Which occupied and virtual blocks of T1 and T2 matter: 4 electrons in 6 orbitals of CoH(CH₂)

CoH(CH₂), bent to 120°. Its heavy atoms lie in the xy plane. Bond lengths in Å: C–H4 1.09. We keep 4 electrons in 6 localized ROHF/def2-SVP orbitals of the triplet, and freeze the other 32. Filled in the mean field: 1 = σ(C–H4). Half filled: 2 = dz²(Co), 3 = p(C). Empty: 4 = σ*(C–H4), 5 = outer π(Co–C), 6 = outer σ(C–H4). Outer orbitals lie beyond the valence shells.

H = Σ h_pq E_pq + ½ Σ (pq|rs)(E_pq E_rs − δ_qr E_ps), where E_pq = a_p†a_q + b_p†b_q, and a and b annihilate up and down electrons. Our bounds are for this finite model, defined by these rounded integrals, with h_pq = h_qp, (pq|rs) = (qp|rs) = (rs|pq) and all others zero. Repulsion integrals under 4 were replaced by their mean field. All energies are in millihartree.
h11 = −1989, h22 = −1348, h33 = −1469, h44 = −1114, h55 = −602, h66 = −826, h12 = −6, h13 = −1, h14 = −111, h15 = −18, h16 = 216, h23 = 8, h25 = −1, h26 = −10, h35 = −29, h36 = −13, h46 = 53, h56 = 54
(11|11) = 689, (11|22) = 229, (11|33) = 433, (11|44) = 633, (11|55) = 250, (11|66) = 460, (22|22) = 928, (22|33) = 295, (22|44) = 235, (22|55) = 322, (22|66) = 250, (33|33) = 476, (33|44) = 432, (33|55) = 273, (33|66) = 348, (44|44) = 636, (44|55) = 247, (44|66) = 432, (55|55) = 243, (55|66) = 235, (66|66) = 361
(13|13) = 34, (14|14) = 150, (15|15) = 9, (16|16) = 85, (25|25) = 4, (26|26) = 4, (34|34) = 21, (35|35) = 25, (36|36) = 14, (46|46) = 35, (56|56) = 8
(11|15) = 18, (11|16) = −161, (11|26) = 5, (11|35) = −22, (11|36) = 4, (11|45) = −8, (11|46) = −11, (11|56) = −21, (22|12) = 6, (22|14) = 33, (22|23) = −10, (22|24) = 4, (22|25) = 16, (22|26) = 11, (22|35) = 61, (22|36) = 5, (22|46) = 14, (33|14) = 89, (33|16) = −51, (33|35) = 9, (33|36) = 5, (33|46) = −12, (33|56) = −9, (44|14) = −4, (44|15) = 16, (44|16) = −135, (44|35) = −11, (44|36) = 4, (44|45) = −8, (44|46) = −11, (44|56) = −18, (55|14) = 24, (55|16) = −12, (55|35) = 19, (55|36) = 4, (55|46) = 4, (55|56) = −4, (66|14) = 10, (66|15) = 9, (66|16) = −77, (66|35) = −8, (66|45) = −4, (66|56) = −12
(13|15) = −13, (13|34) = 22, (13|36) = 8, (13|56) = −5, (14|16) = −5, (14|35) = 12, (14|45) = 6, (14|46) = −43, (15|16) = −8, (15|34) = −4, (15|36) = −4, (16|35) = 4, (16|56) = 6, (35|56) = 4, (36|56) = −5

We want the energy E of the lowest triplet to within 0.3, using only some blocks of the three-index conditions. A block takes each factor from one class of the mean field's orbitals: occupied (o), {1}; singly occupied (s), {2,3}; virtual (v), {4,5,6}. The variational 2-RDM (two-electron reduced density matrix) lower bound, or bootstrap, is a semidefinite program. Its unknowns are the one- and two-body moments (expectation values), and it minimizes ⟨H⟩ under conditions that the true state meets. The moments that it finds, the minimizer, need not be those of any state. They can be taken real, and averaged over spin rotations. For an open shell, averaging over rotations makes the program smaller but the bound weaker. We start with the sum rules ⟨N⟩ = 4, ⟨E_pq N⟩ = 4⟨E_pq⟩ and ⟨S²⟩ = 2, and with ⟨O†O⟩ ≥ 0 for every O that removes two electrons (the P condition), adds two (Q) or moves one (G). At each step we try further conditions, shortlist them, and from that list keep the cheapest that meets the target, or else the cheapest that gains at least three quarters as much as the best. A new block can be a matrix of its own, or share one with other blocks, which adds the entries between them. If it joins the last matrix that we kept, we count only the rise in cost.

For orbital 1, say, α1 = a1†a1, β1 = b1†b1, α1′ = 1 − α1, n1 = E11, m1 = 2 − n1, q1 = n1 − 1, S1 is its spin, and z1, s1 and d1 project on zero, single and double occupation. A configuration lists the number of electrons in each orbital. The upper bound comes from a truncated configuration-interaction (CI) trial state, here CI in the configurations 211000, 011200, 011002, 111100, 110110, 111001, 011101 and 012010, at −4539.150. Its main configurations, with their weights rounded down, are 211000 98.8%, 011200 0.73%, 011002 0.18%, 111100 0.14%. We build several such states with the help of full CI, which is affordable here, and pick one with a small error. Full CI also guides the search, by showing how much is left to gain. Numbers are computed in floating point unless they are called proved. Proved bounds are rounded outwards. Unproved energies and gains can be off by 1 in their last digit, as we round them so that they add up. Working uses the printed numbers, an expectation value given without working uses the unrounded moments, and a 0 may be a small number rounded.

Step 1. P, Q and G give −4540.837, which leaves a gap of 1.687. We show a few of the moments, rounded, in units of 10⁻⁴. We mostly pick ones that differ a lot from the trial state's, or that a test below depends on.
moment | meaning | trial state | minimizer
z1 | σ(C–H4) empty | 94 | 102
m1n4 | holes in σ(C–H4) times electrons in σ*(C–H4) | 311 | 348
S1·S3 | spin correlation of σ(C–H4) and p(C) | −7 | 13
S2·S4 | spin correlation of dz²(Co) and σ*(C–H4) | 2 | 33
E41 | an electron from σ(C–H4) to σ*(C–H4) | −9 | −10
E61² | a pair from σ(C–H4) to outer σ(C–H4) | −859 | −938
E31E43 | electrons from σ(C–H4) to p(C) and from p(C) to σ*(C–H4) | −495 | −718
Against the trial state, the minimizer changes the terms of H that move no electrons by +1.93. Among the others, it saves most on moving an electron from σ(C–H4) to σ*(C–H4) (−1.05), then a pair from σ(C–H4) to outer σ(C–H4) (−0.68), then a pair from σ(C–H4) to σ*(C–H4) (−0.56).

To find the numbered tests, we scan thousands of simple three-index inequalities at the minimizer, and pick a few that it breaks, favouring short ones with a large estimated gain.

Erdahl's T2 condition is ⟨O†O + OO†⟩ ≥ 0 for any sum O of products of a creator followed by two annihilators. The three-body terms cancel.
(1) This tests the amplitude for moving an electron from σ(C–H4) to σ*(C–H4) with the T2 operators u = b1†a1a4 and v = b3†a1a3, writing (u,v) for ⟨u†v + vu†⟩.
(u,u) = ⟨α1β1′α4 + α1′β1α4′⟩ = ⟨½ m1 − z1 + ⅔ S1·S4⟩ = ½(209) − 102 + ⅔(0) = 2.5
(v,v) = ⟨α1α3β3′ + α1′α3′β3⟩ = ⟨½ s3 + ⅔ S1·S3⟩ = ½(9977) + ⅔(13) ≈ 4997
(u,v) = ⟨−a4†b3†b1a3⟩ = ⟨−⅙ E41 − ⅙ E41q3 − ⅓ E31E43⟩ = −⅙(−10) − ⅙(−5) − ⅓(−718) ≈ 242
For O = 20u − v, (O,O) = 400(2.5) + 4997 − 40(242) = −3683, which is impossible. The trial state gives 2361.

T1 is like T2, but for products of three annihilators.
(2) This tests the amplitude for moving a pair from σ(C–H4) to outer σ(C–H4) with the T1 operators u = a1b1a4 and v = a4a6b6.
(u,u) = ⟨α1β1α4 + α1′β1′α4′⟩ = ⟨½ n4 + z1 − ½ m1n4⟩ = ½(175) + 102 − ½(348) = 15.5
(v,v) = ⟨α4α6β6 + α4′α6′β6′⟩ = ⟨1 − ½ n4 − n6 + d6 + ½ n4n6⟩ = 10000 − ½(175) − 50 + 24 + ½(24) = 9898.5
(u,v) = ⟨a6†b6†b1a1⟩ = ⟨½ E61²⟩ = ½(−938) = −469
For O = 20u + v, (O,O) = 400(15.5) + 9898.5 + 40(−469) = −2661.5, which is impossible. The trial state gives 576.

A condition's cost is its number of Lagrange multipliers: one for an equation or inequality, and r(r + 1)/2 for each spin block with r rows, which makes 2034 for P, Q and G. Its least eigenvalue is that of its matrix at the current minimizer, in the moments' units, with a row for each distinct product of operators. Its gain is the rise in the bound when we add it and solve again.
condition | cost | least eigenvalue | gain
T1 on oos | 3 | 4998 | 0.000
T1 on oov | 6 | 15 | 0.000
T1 on oss | 11 | 11 | 0.000
T1 on osv | 99 | −25 | 0.010
T1 on ovv | 51 | −2.1 | 0.019
T1 on sss | 3 | 0.90 | 0.000
T1 on ssv | 84 | −2.9 | 0.014
T1 on svv | 192 | 4912 | 0.000
T1 on vvv | 37 | 9891 | 0.000
T2 on o†oo | 1 | 9895 | 0.000
T2 on o†os | 13 | −24 | 0.021
T2 on o†ov | 27 | 1.2 | 0.000
T2 on o†ss | 11 | −7.4 | 0.018
T2 on o†sv | 99 | 4926 | 0.000
T2 on o†vv | 51 | 9892 | 0.000
T2 on s†oo | 3 | 4987 | 0.000
T2 on s†os | 46 | 6.3 | 0.000
T2 on s†ov | 99 | −30 | 0.013
T2 on s†ss | 39 | 1.8 | 0.000
T2 on s†sv | 378 | 5.9 | 0.000
T2 on s†vv | 192 | 4920 | 0.000
T2 on v†oo | 6 | 9895 | 0.000
T2 on v†os | 99 | 4930 | 0.000
T2 on v†ov | 216 | −0.90 | 0.010
T2 on v†ss | 84 | 2.2 | 0.000
T2 on v†sv | 837 | −43 | 0.102
T2 on v†vv | 423 | −0.55 | 0.002
We keep T2 on v†sv, and the gap falls to 1.585.

Step 2.
moment | meaning | trial state | minimizer
m1n4 | holes in σ(C–H4) times electrons in σ*(C–H4) | 311 | 347
S1·S2 | spin correlation of σ(C–H4) and dz²(Co) | 3 | 21
S1·S3 | spin correlation of σ(C–H4) and p(C) | −7 | 18
E41 | an electron from σ(C–H4) to σ*(C–H4) | −9 | 4
E31E43 | electrons from σ(C–H4) to p(C) and from p(C) to σ*(C–H4) | −495 | −687

(3) This tests the amplitude for moving an electron from σ(C–H4) to σ*(C–H4) with the T2 operators u = b1†a1b3, v = b1†a3b4 and w = a4†a1a3.
(u,u) = ⟨α1β1′β3 + α1′β1β3′⟩ = ⟨½ m1 − z1 − ⅔ S1·S3⟩ = −10, which is already impossible
(v,v) = ⟨β1′α3β4 + β1α3′β4′⟩ = ⟨½ − ¼ m1 − ½ q3 − ¼ n4 + ¼ m1q3 + ¼ m1n4 + ¼ q3n4 + ⅓ S1·S3 − ⅓ S1·S4 − ⅓ S3·S4⟩ = 4998
(w,w) = ⟨α1α3α4′ + α1′α3′α4⟩ = ⟨½ − ¼ m1 + ½ q3 − ¼ n4 − ¼ m1q3 + ¼ m1n4 − ¼ q3n4 + ⅓ S1·S3 − ⅓ S1·S4 − ⅓ S3·S4⟩ = 4996
(u,v) = ⟨a3†b4†b3a1⟩ = ⟨⅙ E41 + ⅙ E41q3 + ⅓ E31E43⟩ = −229
(u,w) = ⟨a4†b3†b1a3⟩ = ⟨⅙ E41 + ⅙ E41q3 + ⅓ E31E43⟩ = −229
(v,w) = ⟨−a4†b4†b1a1⟩ = ⟨−½ E41²⟩ = 875
For O = 20u + v + w, (O,O) = 400(−10) + 4998 + 4996 + 40(−229) + 40(−229) + 2(875) = −10576, which is impossible. The trial state gives 3639.

(4) This tests the amplitude for moving an electron from σ(C–H4) to σ*(C–H4) with the T1 operators u = a1b3a4, v = a1b1a3 and w = a3a4b4.
(u,u) = ⟨α1β3α4 + α1′β3′α4′⟩ = ⟨¼ m1 + ¼ n4 − ¼ m1q3 − ¼ m1n4 + ¼ q3n4 − ⅓ S1·S3 + ⅓ S1·S4 − ⅓ S3·S4⟩ = 3
(v,v) = ⟨α1β1α3 + α1′β1′α3′⟩ = ⟨½ − ½ m1 + ½ q3 + z1 − ½ m1q3⟩ = 4997
(w,w) = ⟨α3α4β4 + α3′α4′β4′⟩ = ⟨½ − ½ q3 − ½ n4 + d4 + ½ q3n4⟩ = 4999
(u,v) = ⟨a4†b3†b1a3⟩ = ⟨⅙ E41 + ⅙ E41q3 + ⅓ E31E43⟩ = −229
(u,w) = ⟨−a3†b4†b3a1⟩ = ⟨−⅙ E41 − ⅙ E41q3 − ⅓ E31E43⟩ = 229
(v,w) = ⟨a4†b4†b1a1⟩ = ⟨½ E41²⟩ = −875
For O = 20u + v − w, (O,O) = 400(3) + 4997 + 4999 + 40(−229) − 40(229) − 2(−875) = −5374, which is impossible. The trial state gives 6164.

From here on we list a block on its own only if its least eigenvalue is negative, and among the six lowest for single blocks. We try only a few shared matrices: up to five that add a block to the last matrix that we kept and, from step 3, up to two that pair new blocks of the other type, T1 or T2. Where there are more to choose from, we compare their least eigenvalues, and favour low ones. We solve with 31 conditions, and list 11.
condition | cost | least eigenvalue | gain
T1 on osv | 99 | −19 | 0.015
T1 on ovv | 51 | −2.6 | 0.028
T1 on ssv | 84 | −2.8 | 0.016
T2 on o†os | 13 | −34 | 0.074
T2 on o†ss | 11 | −7.7 | 0.020
T2 on s†ov | 99 | −18 | 0.017
T2 on v†sv and o†os in one matrix | 193 | −34 | 0.079
T2 on v†sv and o†ss in one matrix | 173 | −7.8 | 0.020
T2 on v†sv and o†sv in one matrix | 639 | −16 | 0.175
T2 on v†sv and s†ov in one matrix | 639 | −18 | 0.017
T2 on v†sv and v†os in one matrix | 639 | −16 | 0.159
The last addition has raised the gain of T2 on o†os from 0.021 to 0.074. We keep T2 on v†sv and o†sv in one matrix, and the gap falls to 1.410.

Step 3.
moment | meaning | trial state | minimizer
z1 | σ(C–H4) empty | 94 | 102
S1·S2 | spin correlation of σ(C–H4) and dz²(Co) | 3 | 17
S1·S3 | spin correlation of σ(C–H4) and p(C) | −7 | 27
E41 | an electron from σ(C–H4) to σ*(C–H4) | −9 | −3
E61² | a pair from σ(C–H4) to outer σ(C–H4) | −859 | −931

T2′ extends T2 by letting each of its two squares add its own single annihilators, on any of the same orbitals, to O.
(5) This tests the amplitude for moving an electron from σ(C–H4) to σ*(C–H4) with the T2′ operators u = a1E13, v = m1a3 and w = E43a1.
(u,u) = ⟨m1 − z1 − 2 S1·S3⟩ = 55
(v,v) = ⟨m1 + 2 z1⟩ = 416
(w,w) = ⟨1 − ½ m1 + q3 − ½ n4 − ½ m1q3 + ½ m1n4 − ½ q3n4 − 2 S3·S4⟩ = 9983
(u,v) = ⟨½ m1 + z1⟩ = 208
(u,w) = ⟨½ E41m1 + E31E43⟩ = −635
(v,w) = ⟨−½ E41m1 + ½ E31E43⟩ = −318
For O = 17u − 8v + w, (O,O) = 289(55) + 64(416) + 9983 − 272(208) + 34(−635) − 16(−318) = −20576, which is impossible. The trial state gives 5089.

We solve with 32 conditions, and list 13.
condition | cost | least eigenvalue | gain
T1 on osv | 99 | −20 | 0.043
T1 on ovv | 51 | −4.2 | 0.070
T1 on ssv | 84 | −3.7 | 0.026
T2 on o†os | 13 | −36 | 0.078
T2 on o†ss | 11 | −7.8 | 0.020
T2 on s†ov | 99 | −16 | 0.038
T2 on v†sv, o†sv and o†os in one matrix | 253 | −51 | 0.310
T2 on v†sv, o†sv and o†ss in one matrix | 227 | −7.9 | 0.020
T2 on v†sv, o†sv and s†ov in one matrix | 819 | −17 | 0.042
T2 on v†sv, o†sv and v†os in one matrix | 819 | −10 | 0.227
T2 on v†sv, o†sv and v†ss in one matrix | 732 | −5.3 | 0.018
T1 on osv and svv in one matrix | 543 | −31 | 0.103
T1 on oos and osv in one matrix | 126 | −28 | 0.085
The last addition has raised the gain of T1 on osv from 0.015 to 0.043. We keep T2 on v†sv, o†sv and o†os in one matrix, and the gap falls to 1.100.

Step 4.
moment | meaning | trial state | minimizer
q2 | excess electrons in dz²(Co) | 0 | −2
q3 | excess electrons in p(C) | −1 | −8
m1q2 | holes in σ(C–H4) times excess electrons in dz²(Co) | 0 | −16
q2n6 | excess electrons in dz²(Co) times electrons in outer σ(C–H4) | 0 | −13
E41 | an electron from σ(C–H4) to σ*(C–H4) | −9 | −4
Against the trial state, the minimizer changes the terms of H that move no electrons by +1.21. Among the others, it saves most on moving an electron from σ(C–H4) to σ*(C–H4) (−0.76), then a pair from σ(C–H4) to outer σ(C–H4) (−0.40), then two electrons from σ(C–H4) and p(C) to σ*(C–H4) and outer π(Co–C) (−0.40).

(6) This tests a diagonal element of T1 on dz²(Co) and outer σ(C–H4), with u = a2b2a6.
(u,u) = ⟨α2β2α6 + α2′β2′α6′⟩ = ⟨½ − ½ q2 − ½ s2 + ½ q2n6⟩ = 5000 − ½(−2) − ½(9997) + ½(−13) = −4, which is impossible. The trial state gives 0.

We solve with 31 conditions, and list 13.
condition | cost | least eigenvalue | gain
T1 on ovv | 51 | −0.92 | 0.007
T1 on ssv | 84 | −4.1 | 0.040
T2 on o†ss | 11 | −6.5 | 0.011
T2 on s†os | 46 | −3.3 | 0.001
T2 on s†sv | 378 | −1.7 | 0.001
T2 on v†ss | 84 | −1.4 | 0.001
T2 on v†sv, o†sv, o†os and o†ss in one matrix | 245 | −14 | 0.033
T2 on v†sv, o†sv, o†os and s†os in one matrix | 566 | −11 | 0.005
T2 on v†sv, o†sv, o†os and s†ss in one matrix | 507 | −3.8 | 0.031
T2 on v†sv, o†sv, o†os and v†os in one matrix | 879 | −13 | 0.509
T2 on v†sv, o†sv, o†os and v†ss in one matrix | 786 | −5.1 | 0.019
T1 on osv and ssv in one matrix | 345 | −8.7 | 0.045
T1 on sss and ssv in one matrix | 111 | −4.1 | 0.040
The last addition has cut the gain of T1 on ovv from 0.070 to 0.007. We keep T2 on v†sv, o†sv, o†os and v†os in one matrix, and the gap falls to 0.591.

Step 5.
moment | meaning | trial state | minimizer
q2 | excess electrons in dz²(Co) | 0 | −1
m1q2 | holes in σ(C–H4) times excess electrons in dz²(Co) | 0 | −12
q2n6 | excess electrons in dz²(Co) times electrons in outer σ(C–H4) | 0 | −10
E61² | a pair from σ(C–H4) to outer σ(C–H4) | −859 | −889
E51E43 | electrons from σ(C–H4) to outer π(Co–C) and from p(C) to σ*(C–H4) | 124 | 198

(7) This tests a diagonal element of T2 on σ(C–H4) and dz²(Co), with u = E12a2.
(u,u) = ⟨½ − ½ q2 − ½ s2 + ½ m1q2⟩ = 5000 − ½(−1) − ½(9998) + ½(−12) = −4.5, which is impossible. The trial state gives 0.

We solve with 30 conditions, and list 13.
condition | cost | least eigenvalue | gain
T1 on oss | 11 | −2.8 | 0.000
T1 on ssv | 84 | −4.2 | 0.039
T2 on o†ss | 11 | −5.6 | 0.008
T2 on s†os | 46 | −3.6 | 0.000
T2 on s†sv | 378 | −1.6 | 0.000
T2 on v†ss | 84 | −2.8 | 0.003
T2 on v†sv, o†sv, o†os, v†os and o†ss in one matrix | 299 | −16 | 0.039
T2 on v†sv, o†sv, o†os, v†os and s†os in one matrix | 686 | −12 | 0.009
T2 on v†sv, o†sv, o†os, v†os and s†ss in one matrix | 615 | −2.7 | 0.005
T2 on v†sv, o†sv, o†os, v†os and s†sv in one matrix | 2298 | −3.5 | 0.007
T2 on v†sv, o†sv, o†os, v†os and v†ss in one matrix | 948 | −6.3 | 0.035
T1 on oss and sss in one matrix | 22 | −10 | 0.001
T1 on osv and ssv in one matrix | 345 | −9.4 | 0.046
We keep T1 on ssv, and the gap falls to 0.552.

Step 6.
moment | meaning | trial state | minimizer
n5 | electrons in outer π(Co–C) | 2 | 7
m1n5 | holes in σ(C–H4) times electrons in outer π(Co–C) | 3 | 10
m1q2 | holes in σ(C–H4) times excess electrons in dz²(Co) | 0 | −7
E21 | an electron from σ(C–H4) to dz²(Co) | 0 | 9
E51E43 | electrons from σ(C–H4) to outer π(Co–C) and from p(C) to σ*(C–H4) | 124 | 205

(8) This tests the amplitude for moving an electron from σ(C–H4) to dz²(Co) with the T2 operators u = b1†a2b2 and v = b1†a1b2.
(u,u) = ⟨β1′α2β2 + β1α2′β2′⟩ = ⟨½ − ½ q2 − ½ s2 + ½ m1q2⟩ = 5000 − ½(−2) − ½(9998) + ½(−7) = −1.5, which is already impossible
(v,v) = ⟨α1β1′β2 + α1′β1β2′⟩ = ⟨½ m1 − z1 − ⅔ S1·S2⟩ = ½(210) − 96 − ⅔(4) ≈ 6.3
(u,v) = ⟨−a2†a1 + a2†a1β1′ + a2†a1β2⟩ = ⟨−½ E21 + ½ E21n2 + ½ E21m1⟩ = −½(9) + ½(2) + ½(0) = −3.5
For O = 3u + v, (O,O) = 9(−1.5) + 6.3 + 6(−3.5) = −28.2, which is impossible. The trial state gives 6.6.

We solve with 29 conditions, and list 11.
condition | cost | least eigenvalue | gain
T2 on o†ss | 11 | −1.4 | 0.003
T2 on s†os | 46 | −0.35 | 0.000
T2 on v†ov | 216 | −0.65 | 0.017
T2 on v†vv | 423 | −0.75 | 0.020
T1 on ssv and oos in one matrix | 27 | −0.05 | 0.000
T1 on ssv and oss in one matrix | 62 | −1.3 | 0.001
T1 on ssv and osv in one matrix | 261 | −10 | 0.007
T1 on ssv and sss in one matrix | 27 | −1.4 | 0.001
T1 on ssv and svv in one matrix | 426 | −0.12 | 0.001
T2 on s†os and s†ss in one matrix | 157 | −8.4 | 0.001
T2 on o†ss and s†ss in one matrix | 84 | −6.1 | 0.007
We keep T2 on v†ov, and the gap falls to 0.535.

Step 7.
moment | meaning | trial state | minimizer
n5 | electrons in outer π(Co–C) | 2 | 7
m1q2 | holes in σ(C–H4) times excess electrons in dz²(Co) | 0 | −7
E21 | an electron from σ(C–H4) to dz²(Co) | 0 | 9
E51E43 | electrons from σ(C–H4) to outer π(Co–C) and from p(C) to σ*(C–H4) | 124 | 209
E51E63 | electrons from σ(C–H4) to outer π(Co–C) and from p(C) to outer σ(C–H4) | 0 | 131
Against the trial state, the minimizer changes the terms of H that move no electrons by +0.74. Among the others, it saves most on moving two electrons from σ(C–H4) and p(C) to σ*(C–H4) and outer π(Co–C) (−0.25), then two electrons from σ(C–H4) and p(C) to outer π(Co–C) and outer σ(C–H4) (−0.19), then two electrons from σ(C–H4) to outer π(Co–C) and outer σ(C–H4) (−0.15).

(9) This tests the amplitude for moving an electron from σ(C–H4) to dz²(Co) with the T2′ operators u = E12a2, v = a1E12 and w = m1a2.
(u,u) = ⟨½ − ½ q2 − ½ s2 + ½ m1q2⟩ = 5000 − ½(−2) − ½(9998) + ½(−7) = −1.5, which is already impossible
(v,v) = ⟨m1 − z1 − 2 S1·S2⟩ = 210 − 96 − 2(5) = 104
(w,w) = ⟨m1 + 2 z1⟩ = 210 + 2(96) = 402
(u,v) = ⟨−½ E21 + ½ E21n2 + E21m1⟩ = −½(9) + ½(2) + 0 = −3.5
(u,w) = ⟨½ E21 − ½ E21n2 + ½ E21m1⟩ = ½(9) − ½(2) + ½(0) = 3.5
(v,w) = ⟨½ m1 + z1⟩ = ½(210) + 96 = 201
For O = 4u + 2v − w, (O,O) = 16(−1.5) + 4(104) + 402 + 16(−3.5) − 8(3.5) − 4(201) = −94, which is impossible. The trial state gives 29.7.

We solve with 26 conditions, and list 8.
condition | cost | least eigenvalue | gain
T2 on o†ss | 11 | −1.6 | 0.003
T2 on s†os | 46 | −0.57 | 0.000
T2 on v†vv | 423 | −0.59 | 0.007
T2 on v†ov and o†ss in one matrix | 92 | −1.6 | 0.003
T2 on v†ov and o†vv in one matrix | 240 | −0.78 | 0.018
T2 on v†ov and s†os in one matrix | 226 | −0.69 | 0.002
T2 on v†ov and s†vv in one matrix | 570 | −0.98 | 0.020
T2 on v†ov and v†vv in one matrix | 990 | −0.63 | 0.010
We keep T2 on v†ov and o†vv in one matrix, and the gap falls to 0.517.

We stop here, at our limit of seven steps.

These seven additions cost 3148, and fall short of the target. Leaving out each matrix in turn would lose 0.855, 0.040 and 0.035. For comparison, P, Q and G would leave 0.928 with all of T1 at a cost of 2695, or 0.191 with all of T2′ at a cost of 30201.

For the member of the multiplet with Sz = S, which S₊ annihilates, instead of the average over rotations, P, Q and G alone would cost 5772 and leave an energy gap of 0.195.

For the conditions that we kept, the Lagrange multipliers write H as a constant plus terms with nonnegative expectation values (a sum-of-squares certificate, too long to print). Rounding them and the trial state, checking in exact arithmetic and rounding the result outwards proves −4539.667 ≤ E ≤ −4539.149.
Evaluating the certificate in the trial state shows where the remaining gap is, rounded so as to add up: 0.064 in P, 0.074 in Q, 0.270 in G, 0.040 in T2 on v†sv, o†sv, o†os and v†os in one matrix, 0.004 in T1 on ssv and 0.065 in T2 on v†ov and o†vv in one matrix. Full CI gives −4539.341, so 0.191 of the gap is the trial state's own error.